LiH₃⁴⁺ as an even chain: a lower bound from the local energy of a Jastrow function, built term by term from a shortlist

Two electrons move around these fixed nuclei, with positions (x, y, z) in bohr:
  1: charge 3 at (0, 0, −0.16)
  2: charge 1 at (0, 0, 0.64)
  3: charge 1 at (0, 0, 1.44)
  4: charge 1 at (0, 0, 2.24)
E is the ground-state energy. In atomic units, without the constant repulsion between the nuclei, H = −∇²/2 + V, where ∇ acts on the coordinates of both electrons, u is the distance between them, and V is 1/u plus the sum over electrons and nuclei of −(charge)/(distance). Write Δ for ∇².
A variational calculation with many Gaussians gives −12.069, a little above E (computed). The task is to prove a lower bound without a basis set.

Terms that are alike share a coefficient, and are written as sums:
  Σ is over all the nuclei
  Σ_A is over nucleus 1
  Σ_B is over nucleus 2
  Σ_C is over nucleus 3
  Σ_D is over nucleus 4
  Σ_K is over the pair (1, 2), 0.80 apart
  Σ_L is over the pair (2, 3), 0.80 apart
  Σ_M is over the pair (3, 4), 0.80 apart
Inside a sum, a is an electron's distance from the first nucleus and b from the second. So |∇a| = 1 and Δa = 2/a, and c = ∇a·∇b is the cosine of the angle between the directions to the two nuclei. Also r² = x² + y² + z². A term for one electron stands for its sum over both.
Terms for both electrons depend on u and, inside a sum, on the electrons' distances a₁ and a₂ from the nucleus, on Hylleraas's coordinates s = a₁ + a₂ and t = a₁ − a₂, and on the scalar product h of their positions measured from it. In those terms p = a₁a₂, and c is instead h/p, the cosine of the angle between the electrons. Then
  |∇s|² = 2, |∇t|² = 2, |∇u|² = 2, |∇h|² = (s² + t²)/2, ∇s·∇t = 0, ∇s·∇u = s(1 − c)/u, ∇s·∇h = sc, ∇t·∇u = t(1 + c)/u, ∇t·∇h = −tc, ∇u·∇h = −u, Δs = 2s/p, Δt = −2t/p, Δu = 4/u, Δh = 0.

The local energy of φ = exp(−S) is
  W = Hφ/φ = V + ΔS/2 − |∇S|²/2.
For any state ψ, integration by parts gives ⟨ψ|H − W|ψ⟩ = ∫|∇ψ − ψ∇φ/φ|²/2 ≥ 0, so E ≥ inf W (Barta's inequality). Here S must be finite inside the region. It may have cusps, but no kink across a surface, which would add a delta function to W. W is concave in the coefficients of S, so optimizing them is a convex problem with one constraint for each configuration, and only a few constraints are active. Adding a multiple of f to S changes W at the rate Δf/2 − ∇S·∇f. It can raise the best bound by at most its coefficient times the sum of these rates, weighted by the active constraints' Lagrange multipliers. Limits are for ε → 0⁺. Where W diverges, the constraint is that its leading coefficient is not negative, and the rates are those of that coefficient. The rates use the printed coefficients. Multipliers and optimized values are only computed. The multipliers add up to 1, apart from those where W diverges, and negligible ones are left out. “Proved” means that W ≥ the bound was verified for all configurations by interval arithmetic on boxes, with 1/r as a coordinate far away, and with each pole bounded through its coefficient. In six dimensions that is costly, so only the last S is proved. To keep it affordable, the optimization holds the coefficient of each pole at a nucleus above 0.036, and that of 1/u above 0.15. The proved bound is rounded down, and the gaps and the final percentage come from the printed energies.

Start with S = α Σ_A(a) + β Σ_B(a) + γ Σ_C(a) + δ Σ_D(a), a product of orbitals on all the nuclei. W's poles at the nuclei must not be negative, so α ≥ 3, β ≥ 1, γ ≥ 1 and δ ≥ 1. But far away all the ∇a are parallel, so |∇S|² tends to at least 72, and the best bound is only −36. S needs each cusp only near its own nucleus.

The first new term comes from a scan of logarithms and reciprocals of sums over the nuclei, with constants sized from the charges and the variational calculation. Every candidate in turn is added, with all the coefficients roughly optimized, and one is picked by how much of the gap to the computed E it closes, with a penalty for its length. The other candidates shown are sampled afterwards, favouring those that gain, but leaving out any that beat it or nearly tie.

Round 1. About 220 candidates are tried for a term ηf, including these:
  f = ln(Σ_A(exp(−3a)) + Σ_B(exp(−3a)) + Σ_C(exp(−3a)) + 1.5 Σ_D(exp(−3a))).
  f = ln(Σ_A(exp(−1.5a)) + Σ_B(exp(−1.5a)) + 0.5 Σ_C(exp(−1.5a)) + Σ_D(exp(−1.5a))).
  f = ln(5 Σ_A(exp(−1.5a)) + Σ_B(exp(−1.5a)) + Σ_C(exp(−1.5a)) + Σ_D(exp(−1.5a))).
  f = ln(Σ_A(exp(−1.5a)) + Σ_B(exp(−1.5a)) + Σ_C(exp(−1.5a)) + 0.7 Σ_D(exp(−1.5a))).
  f = ln(Σ(exp(−6a))), for which, with m for the sum, ∇m = Σ((−6 exp(−6a))∇a), Δm = Σ((36 − 12/a) exp(−6a)) and Δf = Δm/m − |∇m|²/m².
With all the coefficients optimized again:
  f | best η | bound
  ln(Σ_A(exp(−3a)) + Σ_B(exp(−3a)) + Σ_C(exp(−3a)) + 1.5 Σ_D(exp(−3a))) | −0.50 | −13.4
  ln(Σ_A(exp(−1.5a)) + Σ_B(exp(−1.5a)) + 0.5 Σ_C(exp(−1.5a)) + Σ_D(exp(−1.5a))) | −1.4 | −13.3
  ln(5 Σ_A(exp(−1.5a)) + Σ_B(exp(−1.5a)) + Σ_C(exp(−1.5a)) + Σ_D(exp(−1.5a))) | −2.1 | −12.9
  ln(Σ_A(exp(−1.5a)) + Σ_B(exp(−1.5a)) + Σ_C(exp(−1.5a)) + 0.7 Σ_D(exp(−1.5a))) | −1.5 | −13.4
  ln(Σ(exp(−6a))) | −0.19 | −14.8
Keep ln(5 Σ_A(exp(−1.5a)) + Σ_B(exp(−1.5a)) + Σ_C(exp(−1.5a)) + Σ_D(exp(−1.5a))), so that S = α Σ_A(a) + β Σ_B(a) + γ Σ_C(a) + δ Σ_D(a) + η ln(5 Σ_A(exp(−1.5a)) + Σ_B(exp(−1.5a)) + Σ_C(exp(−1.5a)) + Σ_D(exp(−1.5a))).
Refined further, the optimum has η ≈ −2.11, δ ≈ 0.454, γ ≈ −0.438, β ≈ −0.0224 and α ≈ 0.113, and before rounding gives inf W ≈ −12.94 (computed), which leaves a gap of 0.87 to the computed E.
At the optimum, the active constraints are:
  (1) electron 1 at (−0.32, 0, 0.11), 0.42 from nucleus 1; electron 2 at (0.85, 0, −0.29), 0.86 from nucleus 1; u ≈ 1.2: multiplier 0.77
  (2) electron 1 at (−0.26, 0, 0.65), 0.26 from nucleus 2; electron 2 at (0.24, 0, −0.36), 0.31 from nucleus 1; u ≈ 1.1: multiplier 0.23
  (3) electron 1 at (ε, 0, −0.16), on nucleus 1; electron 2 at (1.88, 0, 2.79), 2.0 from nucleus 4; u ≈ 3.5: εW → α − 1.38η − 3 (to three digits), multiplier 1.7

Later terms often gain nothing until others are there, so a larger search, which is not shown, first makes a shortlist. From about 320 simple terms, sized in the same way, it adds many to S, picking each to reduce the mean square of W's shortfall below a goal near the computed E. It then drops the least useful of them until 10 are left, and repeats the adding and dropping twice more.
The later rounds go back to the S of round 1, and only decide in what order to add these terms, and when to stop. Each optimizes roughly with every unused one, then fully with the three that look best, and keeps the best of those. Their pairs are tried too, and the best pair is kept instead if it does clearly better and none of the three gains much alone. Only then are the pairs shown, without near-ties. A few other terms are drawn at random for comparison. They are never kept, and are left out if they nearly tie with the best of the three, or beat it.

Round 2. The shortlist has 10 candidates for a term ζf, and these look best:
  f = Σ_K(b/(0.1 + a)), Δf = Σ_K(2/(b(0.1 + a)) − 2b/(a(0.1 + a)²) − 2c/(0.1 + a)² + 2b/(0.1 + a)³).
  f = Σ_K(ab/(a + b)), Δf = Σ_K(2a/(b(a + b)) + 2b/(a(a + b)) + 2c/(a + b) − 2a(2 + c)/(a + b)² − 2b(2 + c)/(a + b)² + 4ab(1 + c)/(a + b)³).
  f = ln(1 + u), Δf = 4/(u(1 + u)) − 2/(1 + u)².
Others, for comparison:
  f = ln(Σ_A(exp(−3a)) + Σ_B(exp(−3a)) + 0.1 Σ_C(exp(−3a)) + Σ_D(exp(−3a))).
  f = Σ_K(1/(a + b)), Δf = Σ_K(−2/(a(a + b)²) − 2/(b(a + b)²) + 4(1 + c)/(a + b)³).
  f = Σ_A(t²/(1 + s + u)²), Δf = Σ_A(4/(1 + s + u)² − 4t²/(p(1 + s + u)²) − 8t²(2 + c)/(u(1 + s + u)³) − 4st²/(p(1 + s + u)³) + 12st²(1 − c)/(u(1 + s + u)⁴) + 24t²/(1 + s + u)⁴).
  f = ln(Σ_A(exp(−1.5a)) + 1.5 Σ_B(exp(−1.5a)) + Σ_C(exp(−1.5a)) + Σ_D(exp(−1.5a))).
With all the coefficients optimized again:
  f | rates at (1), (2), (3) | weighted sum | best ζ | bound
  Σ_K(b/(0.1 + a)) | 9.6, 8.3, −80 | −130 | −0.00036 | −12.91
  Σ_K(ab/(a + b)) | −1.4, 0.48, 1.0 | 0.73 | 0.068 | −12.92
  ln(1 + u) | −2.0, −1.7, 0 | −1.9 | −0.11 | −12.77
  ln(Σ_A(exp(−3a)) + Σ_B(exp(−3a)) + 0.1 Σ_C(exp(−3a)) + Σ_D(exp(−3a))) | 7.15, −3.96, −2.75 | −0.080 | no gain (meaning under about 1% of what is left to gain)
  Σ_K(1/(a + b)) | 1.5, 3.0, −1.6 | −0.88 | no gain
  Σ_A(t²/(1 + s + u)²) | 0.12, 0.24, −0.16 | −0.12 | no gain
  ln(Σ_A(exp(−1.5a)) + 1.5 Σ_B(exp(−1.5a)) + Σ_C(exp(−1.5a)) + Σ_D(exp(−1.5a))) | 2.36, −0.908, −0.956 | −0.017 | no gain
Keep ln(1 + u), so that S = α Σ_A(a) + β Σ_B(a) + γ Σ_C(a) + δ Σ_D(a) + η ln(5 Σ_A(exp(−1.5a)) + Σ_B(exp(−1.5a)) + Σ_C(exp(−1.5a)) + Σ_D(exp(−1.5a))) + ζ ln(1 + u).
Refined further, the optimum has ζ ≈ −0.113, η ≈ −2.05, δ ≈ 0.332, γ ≈ −0.339, β ≈ 0.0142 and α ≈ 0.203, and before rounding gives inf W ≈ −12.78 (computed), which leaves a gap of 0.71.
At the optimum, the active constraints are:
  (1) electron 1 at (0.2, 0, −0.07), 0.22 from nucleus 1; electron 2 at (2.1, 0, −0.25), 2.1 from nucleus 1; u ≈ 1.9: multiplier 0.73
  (2) electron 1 at (0.26, 0, −0.12), 0.26 from nucleus 1; electron 2 at (−0.25, 0, 0.73), 0.27 from nucleus 2; u ≈ 0.99: multiplier 0.15
  (3) electron 1 at (0.16, 0, −0.09), 0.17 from nucleus 1; electron 2 at (0.2, 0, 0.77), 0.24 from nucleus 2; u ≈ 0.86: multiplier 0.12
  (4) electron 1 at (ε, 0, −0.16), on nucleus 1; electron 2 at (0.29, 0, 0.67), 0.29 from nucleus 2; u ≈ 0.88: εW → α − 1.38η − 3 (to three digits), multiplier 0.4

Round 3. The shortlist has nine candidates for a term κf, and these look best:
  f = Σ(t²/(0.5 + u)²), Δf = Σ(4/(0.5 + u)² − 4t²/(p(0.5 + u)²) − 8t²(2 + c)/(u(0.5 + u)³) + 12t²/(0.5 + u)⁴).
  f = Σ_A(t²/(1 + s)), Δf = Σ_A(4/(1 + s) − 4t²/(p(1 + s)) − 2st²/(p(1 + s)²) + 4t²/(1 + s)³).
  f = Σ_A(t²/(2 + s + u)²), Δf = Σ_A(4/(2 + s + u)² − 4t²/(p(2 + s + u)²) − 8t²(2 + c)/(u(2 + s + u)³) − 4st²/(p(2 + s + u)³) + 12st²(1 − c)/(u(2 + s + u)⁴) + 24t²/(2 + s + u)⁴).
Others, for comparison:
  f = Σ(ln(1 + s + u)), Δf = Σ(4/(u(1 + s + u)) + 2s/(p(1 + s + u)) − 4/(1 + s + u)² − 2s(1 − c)/(u(1 + s + u)²)).
  f = Σ_M(1/(0.05 + ab)), Δf = Σ_M(−2a/(b(0.05 + ab)²) − 2b/(a(0.05 + ab)²) − 2c/(0.05 + ab)² + 2a²/(0.05 + ab)³ + 2b²/(0.05 + ab)³ + 4abc/(0.05 + ab)³).
With all the coefficients optimized again:
  f | rates at (1), (2), (3), (4) | weighted sum | best κ | bound
  Σ(t²/(0.5 + u)²) | −7.4, −0.31, −7.5, −0.92 | −6.7 | −0.035 | −12.68
  Σ_A(t²/(1 + s)) | −3.8, 0.022, −1.8, −1.2 | −3.5 | −0.088 | −12.68
  Σ_A(t²/(2 + s + u)²) | −0.39, 0.016, −0.33, −0.15 | −0.38 | −0.85 | −12.67
  Σ(ln(1 + s + u)) | −0.54, −0.57, 4.6, 0.36 | 0.22 | no gain
  Σ_M(1/(0.05 + ab)) | 0.12, −0.95, −1.8, 0 | −0.27 | −0.062 | −12.77
Keep Σ_A(t²/(2 + s + u)²), so that S = α Σ_A(a) + β Σ_B(a) + γ Σ_C(a) + δ Σ_D(a) + η ln(5 Σ_A(exp(−1.5a)) + Σ_B(exp(−1.5a)) + Σ_C(exp(−1.5a)) + Σ_D(exp(−1.5a))) + ζ ln(1 + u) + κ Σ_A(t²/(2 + s + u)²).
Refined further, the optimum has κ ≈ −0.867, ζ ≈ −0.215, η ≈ −2.22, δ ≈ 0.26, γ ≈ −0.211, β ≈ −0.051 and α ≈ −0.0324, and before rounding gives inf W ≈ −12.67 (computed), which leaves a gap of 0.60.
At the optimum, the active constraints are:
  (1) electron 1 at (0.29, 0, 0.6), 0.29 from nucleus 2; electron 2 at (0.32, 0, −0.17), 0.32 from nucleus 1; u ≈ 0.77: multiplier 0.48
  (2) electron 1 at (0.34, 0, 0), 0.38 from nucleus 1; electron 2 at (2.56, 0, −0.38), 2.6 from nucleus 1; u ≈ 2.3: multiplier 0.42
  (3) electron 1 at (0.51, 0, 0.09), 0.57 from nucleus 1; electron 2 at (−0.51, 0, 0.09), 0.57 from nucleus 1; u ≈ 1.0: multiplier 0.1
  (4) electron 1 at (ε, 0, −0.16), on nucleus 1; electron 2 at (0.3/ε, 0, −0.9/ε), far away: εW → α − 1.38η − 3 (to three digits), multiplier 1.5

Round 4. The shortlist has eight candidates for a term νf, and these look best:
  f = Σ_A(t²/(0.5 + s)²), Δf = Σ_A(4/(0.5 + s)² − 4t²/(p(0.5 + s)²) − 4st²/(p(0.5 + s)³) + 12t²/(0.5 + s)⁴).
  f = Σ_K(ab/(a + b)).
  f = Σ_K(b/(0.1 + a)).
Another, for comparison:
  f = Σ_B(1/((1 + a₁²)(1 + a₂²))).
With all the coefficients optimized again:
  f | rates at (1), (2), (3), (4) | weighted sum | best ν | bound
  Σ_A(t²/(0.5 + s)²) | 0.85, 0.15, 0.75, 0 | 0.55 | 0.092 | −12.62
  Σ_K(ab/(a + b)) | 0.19, −1.9, −1.1, 1.0 | 0.68 | 0.23 | −12.60
  Σ_K(b/(0.1 + a)) | 11, 8.9, 6.9, −80 | −110 | −0.0011 | −12.61
  Σ_B(1/((1 + a₁²)(1 + a₂²))) | −0.52, 0.12, 0.18, 0 | −0.18 | −0.075 | −12.66
Keep Σ_K(ab/(a + b)), so that S = α Σ_A(a) + β Σ_B(a) + γ Σ_C(a) + δ Σ_D(a) + η ln(5 Σ_A(exp(−1.5a)) + Σ_B(exp(−1.5a)) + Σ_C(exp(−1.5a)) + Σ_D(exp(−1.5a))) + ζ ln(1 + u) + κ Σ_A(t²/(2 + s + u)²) + ν Σ_K(ab/(a + b)).
Refined further, the optimum has ν ≈ 0.227, κ ≈ −1.17, ζ ≈ −0.212, η ≈ −1.86, δ ≈ −0.125, γ ≈ 0.245, β ≈ −0.0603 and α ≈ 0.24, and before rounding gives inf W ≈ −12.6 (computed), which leaves a gap of 0.53.
At the optimum, the active constraints are:
  (1) electron 1 at (0.25, 0, −0.25), 0.27 from nucleus 1; electron 2 at (0.33, 0, 0.56), 0.34 from nucleus 2; u ≈ 0.81: multiplier 0.716
  (2) electron 1 at (0.28, 0, −0.16), 0.28 from nucleus 1; electron 2 at (0.96, 0, 0.75), 0.97 from nucleus 2; u ≈ 1.1: multiplier 0.28
  (3) electron 1 at (0.29, 0, −0.11), 0.29 from nucleus 1; electron 2 at (−0.79, 0, 0.54), 0.80 from nucleus 2; u ≈ 1.3: multiplier 0.004
  (4) electron 1 at (ε, 0, −0.16), on nucleus 1; electron 2 at (0.3/ε, 0, −0.9/ε), far away: εW → α − 1.38η + ν − 3 (to three digits), multiplier 0.11

Round 5. The shortlist has seven candidates for a term τf, and these look best:
  f = Σ_A(t²/(0.5 + s)²).
  f = Σ(t²/(0.5 + u)²).
  f = ln(Σ(1/(1 + a²))), for which, with m for the sum, ∇m = Σ((−2a/(1 + a²)²)∇a), Δm = Σ(8a²/(1 + a²)³ − 6/(1 + a²)²) and Δf = Δm/m − |∇m|²/m².
Others, for comparison:
  f = √(0.5 + r²), Δf = 3/√(0.5 + r²) − r²/((0.5 + r²)√(0.5 + r²)).
  f = ln(Σ_A(exp(−3a)) + Σ_B(exp(−3a)) + Σ_C(exp(−3a)) + 5 Σ_D(exp(−3a))).
  f = Σ_L(a/(0.5 + b)), Δf = Σ_L(2/(a(0.5 + b)) − 2a/(b(0.5 + b)²) − 2c/(0.5 + b)² + 2a/(0.5 + b)³).
  f = Σ(h/(0.5 + s)), Δf = Σ(−2hs/(p(0.5 + s)²) − 2sc/(0.5 + s)² + 4h/(0.5 + s)³).
With all the coefficients optimized again:
  f | rates at (1), (2), (3), (4) | weighted sum | best τ | bound
  Σ_A(t²/(0.5 + s)²) | 0.64, 0.098, 0.21, 0 | 0.49 | 0.33 | −12.50
  Σ(t²/(0.5 + u)²) | −5.8, −0.66, 3.0, 0 | −4.3 | −0.016 | −12.55
  ln(Σ(1/(1 + a²))) | −0.81, 0.93, 0.37, 0 | −0.32 | −0.34 | −12.51
  √(0.5 + r²) | 0.61, −0.68, −0.21, 0 | 0.25 | 0.065 | −12.58
  ln(Σ_A(exp(−3a)) + Σ_B(exp(−3a)) + Σ_C(exp(−3a)) + 5 Σ_D(exp(−3a))) | −2.6, 4.3, 3.6, −2.7 | −0.94 | −0.071 | −12.55
  Σ_L(a/(0.5 + b)) | 0.36, −0.87, −0.68, 0 | 0.011 | no gain
  Σ(h/(0.5 + s)) | −1.6, −4.3, 5.6, 0 | −2.3 | −0.0071 | −12.59
Keep Σ_A(t²/(0.5 + s)²), so that S = α Σ_A(a) + β Σ_B(a) + γ Σ_C(a) + δ Σ_D(a) + η ln(5 Σ_A(exp(−1.5a)) + Σ_B(exp(−1.5a)) + Σ_C(exp(−1.5a)) + Σ_D(exp(−1.5a))) + ζ ln(1 + u) + κ Σ_A(t²/(2 + s + u)²) + ν Σ_K(ab/(a + b)) + τ Σ_A(t²/(0.5 + s)²).
Refined further, the optimum has τ ≈ 0.331, ν ≈ 0.498, κ ≈ −3.24, ζ ≈ −0.328, η ≈ −1.47, δ ≈ −0.119, γ ≈ 0.253, β ≈ −0.0222 and α ≈ 0.616, and before rounding gives inf W ≈ −12.5 (computed), which leaves a gap of 0.43.
At the optimum, the active constraints are:
  (1) electron 1 at (0.29, 0, −0.17), 0.29 from nucleus 1; electron 2 at (0.36, 0, 0.58), 0.36 from nucleus 2; u ≈ 0.75: multiplier 0.69
  (2) electron 1 at (−0.15, 0, −0.33), 0.23 from nucleus 1; electron 2 at (1.05, 0, 1.16), 1.1 from nucleus 3; u ≈ 1.9: multiplier 0.17
  (3) electron 1 at (0, 0, 0.04), 0.20 from nucleus 1; electron 2 at (0.1/ε, 0, −1/ε), far away: multiplier 0.1
  (4) electron 1 at (0, 0, −0.39), 0.23 from nucleus 1; electron 2 at (0, 0, 3.82), 1.6 from nucleus 4; u ≈ 4.2: multiplier 0.04
  (5) electron 1 at (ε, 0, −0.16), on nucleus 1; electron 2 at (0.19, 0, 0.01), 0.25 from nucleus 1; u ≈ 0.25: εW → α − 1.38η − 0.0892κ + ν − 1.2τ − 3 (to three digits), multiplier 0.31

Round 6. The shortlist has six candidates for a term ξf, and these look best:
  f = Σ(t⁴/(0.5 + s)⁴), Δf = Σ(24t²/(0.5 + s)⁴ − 8t⁴/(p(0.5 + s)⁴) − 8st⁴/(p(0.5 + s)⁵) + 40t⁴/(0.5 + s)⁶).
  f = Σ(t²/(0.5 + u)²).
  f = ln(Σ(1/(1 + a²))).
Others, for comparison:
  f = ln(Σ_A(exp(−1.5a)) + Σ_B(exp(−1.5a)) + 0.2 Σ_C(exp(−1.5a)) + Σ_D(exp(−1.5a))).
  f = Σ(u²/(2 + s)), Δf = Σ(12/(2 + s) − 4s(1 − c)/(2 + s)² − 2su²/(p(2 + s)²) + 4u²/(2 + s)³).
With all the coefficients optimized again:
  f | rates at (1), (2), (3), (4), (5) | weighted sum | best ξ | bound
  Σ(t⁴/(0.5 + s)⁴) | 0.86, 0.35, 0, 0.091, −0.27 | 0.57 | 0.057 | −12.49
  Σ(t²/(0.5 + u)²) | −5.2, 1.6, 0, 1.5, −0.89 | −3.5 | −0.015 | −12.46
  ln(Σ(1/(1 + a²))) | −0.92, 1.6, −2.5, 2.6, 0 | −0.51 | −0.34 | −12.42
  ln(Σ_A(exp(−1.5a)) + Σ_B(exp(−1.5a)) + 0.2 Σ_C(exp(−1.5a)) + Σ_D(exp(−1.5a))) | −0.52, 1.8, 1.2, 3.7, −1.1 | −0.13 | −0.22 | −12.48
  Σ(u²/(2 + s)) | 3.9, −13, −44, −24, −0.013 | −4.9 | no gain
Keep ln(Σ(1/(1 + a²))), so that S = α Σ_A(a) + β Σ_B(a) + γ Σ_C(a) + δ Σ_D(a) + η ln(5 Σ_A(exp(−1.5a)) + Σ_B(exp(−1.5a)) + Σ_C(exp(−1.5a)) + Σ_D(exp(−1.5a))) + ζ ln(1 + u) + κ Σ_A(t²/(2 + s + u)²) + ν Σ_K(ab/(a + b)) + τ Σ_A(t²/(0.5 + s)²) + ξ ln(Σ(1/(1 + a²))).
Refined further, the optimum has ξ ≈ −0.337, τ ≈ 0.235, ν ≈ 0.532, κ ≈ −2.76, ζ ≈ −0.316, η ≈ −1.4, δ ≈ 0.0477, γ ≈ 0.0137, β ≈ −0.0942 and α ≈ 0.604, and before rounding gives inf W ≈ −12.42 (computed), which leaves a gap of 0.35.
At the optimum, the active constraints with the largest multipliers, apart from those where W diverges, are:
  (1) electron 1 at (0.35, 0, −0.25), 0.36 from nucleus 1; electron 2 at (0.85, 0, 0.61), 0.85 from nucleus 2; u ≈ 0.99: multiplier 0.33
  (2) electron 1 at (0.29, 0, −0.14), 0.29 from nucleus 1; electron 2 at (0.3, 0, 0.58), 0.31 from nucleus 2; u ≈ 0.72: multiplier 0.28
  (3) electron 1 at (0.23, 0, −0.15), 0.23 from nucleus 1; electron 2 at (0.05, 0, 0.3), 0.34 from nucleus 2; u ≈ 0.48: multiplier 0.14
  (4) electron 1 at (−0.26, 0, −0.15), 0.26 from nucleus 1; electron 2 at (1.15, 0, 0.64), 1.2 from nucleus 2; u ≈ 1.6: multiplier 0.14

Round 7. The shortlist has five candidates for a term θf, and these look best:
  f = Σ_K(b/(0.1 + a)).
  f = Σ_C(1/(0.5 + a²)), Δf = Σ_C(8a²/(0.5 + a²)³ − 6/(0.5 + a²)²).
  f = Σ(t²/(0.5 + u)²).
Others, for comparison:
  f = ln(Σ_A(exp(−2.5a)) + Σ_B(exp(−2.5a)) + Σ_C(exp(−2.5a)) + 0.1 Σ_D(exp(−2.5a))).
  f = Σ_B(t²/(1 + s)), Δf = Σ_B(4/(1 + s) − 4t²/(p(1 + s)) − 2st²/(p(1 + s)²) + 4t²/(1 + s)³).
With all the coefficients optimized again:
  f | best θ | bound
  Σ_K(b/(0.1 + a)) | −0.0015 | −12.394
  Σ_C(1/(0.5 + a²)) | 0.10 | −12.396
  Σ(t²/(0.5 + u)²) | −0.011 | −12.392
  ln(Σ_A(exp(−2.5a)) + Σ_B(exp(−2.5a)) + Σ_C(exp(−2.5a)) + 0.1 Σ_D(exp(−2.5a))) | −0.051 | −12.409
  Σ_B(t²/(1 + s)) | no gain
Some pairs, as θf + ωg:
  f | g | best θ, ω | bound
  Σ(t²/(0.5 + u)²) | Σ_K(b/(0.1 + a)) | −0.016, −0.0015 | −12.36
  Σ(t²/(0.5 + u)²) | Σ_C(1/(0.5 + a²)) | −0.0099, 0.090 | −12.37
  Σ_K(b/(0.1 + a)) | Σ_C(1/(0.5 + a²)) | −0.0013, 0.097 | −12.37
Keep Σ(t²/(0.5 + u)²) and Σ_K(b/(0.1 + a)), so that S = α Σ_A(a) + β Σ_B(a) + γ Σ_C(a) + δ Σ_D(a) + η ln(5 Σ_A(exp(−1.5a)) + Σ_B(exp(−1.5a)) + Σ_C(exp(−1.5a)) + Σ_D(exp(−1.5a))) + ζ ln(1 + u) + κ Σ_A(t²/(2 + s + u)²) + ν Σ_K(ab/(a + b)) + τ Σ_A(t²/(0.5 + s)²) + ξ ln(Σ(1/(1 + a²))) + θ Σ(t²/(0.5 + u)²) + ω Σ_K(b/(0.1 + a)).
Refined further, the optimum has ω ≈ −0.00153, θ ≈ −0.0162, ξ ≈ −0.321, τ ≈ 0.312, ν ≈ 0.355, κ ≈ −3.38, ζ ≈ −0.355, η ≈ −1.54, δ ≈ 0.124, γ ≈ −0.0852, β ≈ −0.0647 and α ≈ 0.492, and before rounding gives inf W ≈ −12.359 (computed), which leaves a gap of 0.29.
At the optimum, the active constraints with the largest multipliers are:
  (1) electron 1 at (0.31, 0.25, −0.18), 0.40 from nucleus 1; electron 2 at (0.78, 0, 0.33), 0.84 from nucleus 2; u ≈ 0.74: multiplier 0.291
  (2) electron 1 at (−0.175, 0.001, −0.247), 0.20 from nucleus 1; electron 2 at (1.012, 0, 0.572), 1.0 from nucleus 2; u ≈ 1.4: multiplier 0.29
  (3) electron 1 at (0.23, 0.09, 0.6), 0.25 from nucleus 2; electron 2 at (0.31, 0, −0.11), 0.31 from nucleus 1; u ≈ 0.72: multiplier 0.28
  (4) electron 1 at (0.1, 0, 0.02), 0.21 from nucleus 1; electron 2 at (−0.23, 0, 0.2), 0.43 from nucleus 1; u ≈ 0.38: multiplier 0.09

Round 8. The shortlist has three candidates for a term σf:
  f = Σ(t⁴/(0.5 + s)⁴).
  f = Σ_C(1/(0.5 + a²)).
  f = Σ_A(t²/(1 + s)).
Others, for comparison:
  f = Σ_M(ln(0.5 + (a − b)²)), Δf = Σ_M(4(a − b)/(a(0.5 + (a − b)²)) − 4(a − b)/(b(0.5 + (a − b)²)) + 4(1 − c)/(0.5 + (a − b)²) + 8(a − b)²(c − 1)/(0.5 + (a − b)²)²).
  f = Σ_A(t²/(0.5 + s + u)²), Δf = Σ_A(4/(0.5 + s + u)² − 4t²/(p(0.5 + s + u)²) − 8t²(2 + c)/(u(0.5 + s + u)³) − 4st²/(p(0.5 + s + u)³) + 12st²(1 − c)/(u(0.5 + s + u)⁴) + 24t²/(0.5 + s + u)⁴).
  f = Σ_B(ln(0.1 + a)), Δf = Σ_B(2/(a(0.1 + a)) − 1/(0.1 + a)²).
With all the coefficients optimized again:
  f | best σ | bound
  Σ(t⁴/(0.5 + s)⁴) | 0.039 | −12.351
  Σ_C(1/(0.5 + a²)) | 0.092 | −12.338
  Σ_A(t²/(1 + s)) | −0.087 | −12.342
  Σ_M(ln(0.5 + (a − b)²)) | no gain
  Σ_A(t²/(0.5 + s + u)²) | no gain
  Σ_B(ln(0.1 + a)) | no gain
Some pairs, as σf + λg:
  f | g | best σ, λ | bound
  Σ_C(1/(0.5 + a²)) | Σ(t⁴/(0.5 + s)⁴) | 0.11, 0.056 | −12.325
  Σ_C(1/(0.5 + a²)) | Σ_A(t²/(1 + s)) | 0.080, −0.071 | −12.328
Keep Σ_C(1/(0.5 + a²)) and Σ(t⁴/(0.5 + s)⁴), so that S = α Σ_A(a) + β Σ_B(a) + γ Σ_C(a) + δ Σ_D(a) + η ln(5 Σ_A(exp(−1.5a)) + Σ_B(exp(−1.5a)) + Σ_C(exp(−1.5a)) + Σ_D(exp(−1.5a))) + ζ ln(1 + u) + κ Σ_A(t²/(2 + s + u)²) + ν Σ_K(ab/(a + b)) + τ Σ_A(t²/(0.5 + s)²) + ξ ln(Σ(1/(1 + a²))) + θ Σ(t²/(0.5 + u)²) + ω Σ_K(b/(0.1 + a)) + σ Σ_C(1/(0.5 + a²)) + λ Σ(t⁴/(0.5 + s)⁴).
Refined further, the optimum has λ ≈ 0.0584, σ ≈ 0.114, ω ≈ −0.00139, θ ≈ −0.00913, ξ ≈ −0.381, τ ≈ 0.238, ν ≈ 0.354, κ ≈ −3.07, ζ ≈ −0.329, η ≈ −1.63, δ ≈ 0.0383, γ ≈ −0.017, β ≈ −0.0612 and α ≈ 0.34, and before rounding gives inf W ≈ −12.325 (computed), which leaves a gap of 0.26.
At the optimum, the active constraints with the largest multipliers are:
  (1) electron 1 at (0.32, 0.33, −0.22), 0.46 from nucleus 1; electron 2 at (0.9, 0, 0.34), 0.95 from nucleus 2; u ≈ 0.87: multiplier 0.319
  (2) electron 1 at (0.28, 0, 0.69), 0.28 from nucleus 2; electron 2 at (0.39, 0, −0.14), 0.39 from nucleus 1; u ≈ 0.84: multiplier 0.28
  (3) electron 1 at (0.13, 0, −0.03), 0.18 from nucleus 1; electron 2 at (−0.17, 0, 0.21), 0.41 from nucleus 1; u ≈ 0.38: multiplier 0.18
  (4) electron 1 at (0, 0, −0.29), 0.13 from nucleus 1; electron 2 at (0, 0, 3.83), 1.6 from nucleus 4; u ≈ 4.1: multiplier 0.12

Round 9. The shortlist has one candidate for a term μf:
  f = Σ_A(t²/(1 + s)).
Others, for comparison:
  f = Σ(h²/(1 + s)⁴), Δf = Σ((s² + t²)/(1 + s)⁴ − 8h²s/(p(1 + s)⁵) − 16hsc/(1 + s)⁵ + 40h²/(1 + s)⁶).
  f = ln(10 Σ_A(exp(−3a)) + Σ_B(exp(−3a)) + Σ_C(exp(−3a)) + Σ_D(exp(−3a))).
  f = Σ(ln(0.5 + s + u)), Δf = Σ(4/(u(0.5 + s + u)) + 2s/(p(0.5 + s + u)) − 4/(0.5 + s + u)² − 2s(1 − c)/(u(0.5 + s + u)²)).
With all the coefficients optimized again:
  f | best μ | bound
  Σ_A(t²/(1 + s)) | −0.11 | −12.295
  Σ(h²/(1 + s)⁴) | −0.22 | −12.322
  ln(10 Σ_A(exp(−3a)) + Σ_B(exp(−3a)) + Σ_C(exp(−3a)) + Σ_D(exp(−3a))) | no gain
  Σ(ln(0.5 + s + u)) | 0.026 | −12.320
Keep Σ_A(t²/(1 + s)), so that S = α Σ_A(a) + β Σ_B(a) + γ Σ_C(a) + δ Σ_D(a) + η ln(5 Σ_A(exp(−1.5a)) + Σ_B(exp(−1.5a)) + Σ_C(exp(−1.5a)) + Σ_D(exp(−1.5a))) + ζ ln(1 + u) + κ Σ_A(t²/(2 + s + u)²) + ν Σ_K(ab/(a + b)) + τ Σ_A(t²/(0.5 + s)²) + ξ ln(Σ(1/(1 + a²))) + θ Σ(t²/(0.5 + u)²) + ω Σ_K(b/(0.1 + a)) + σ Σ_C(1/(0.5 + a²)) + λ Σ(t⁴/(0.5 + s)⁴) + μ Σ_A(t²/(1 + s)).
Refined further, the optimum has μ ≈ −0.113, λ ≈ 0.105, σ ≈ 0.117, ω ≈ −0.00181, θ ≈ −0.00803, ξ ≈ −0.228, τ ≈ 0.339, ν ≈ 0.472, κ ≈ −2.68, ζ ≈ −0.321, η ≈ −1.47, δ ≈ −0.0797, γ ≈ 0.191, β ≈ −0.0449 and α ≈ 0.529, and before rounding gives inf W ≈ −12.295 (computed), which leaves a gap of 0.23.

With the coefficients rounded one at a time, optimizing the rest again, and with room left for the interval arithmetic,
  S = 0.516 Σ_A(a) − 0.037 Σ_B(a) + 0.113 Σ_C(a) − 0.03 Σ_D(a) − 1.47 ln(5 Σ_A(exp(−1.5a)) + Σ_B(exp(−1.5a)) + Σ_C(exp(−1.5a)) + Σ_D(exp(−1.5a))) − 0.32 ln(1 + u) − 2.6 Σ_A(t²/(2 + s + u)²) + 0.46 Σ_K(ab/(a + b)) + 0.3 Σ_A(t²/(0.5 + s)²) − 0.27 ln(Σ(1/(1 + a²))) − 0.008 Σ(t²/(0.5 + u)²) − 0.002 Σ_K(b/(0.1 + a)) + 0.1 Σ_C(1/(0.5 + a²)) + 0.1 Σ(t⁴/(0.5 + s)⁴) − 0.1 Σ_A(t²/(1 + s))
is proved to give E ≥ −12.32. Without the electrons' repulsion the energy would be −13.756 (computed), so the bound recovers about 85% of what the repulsion adds.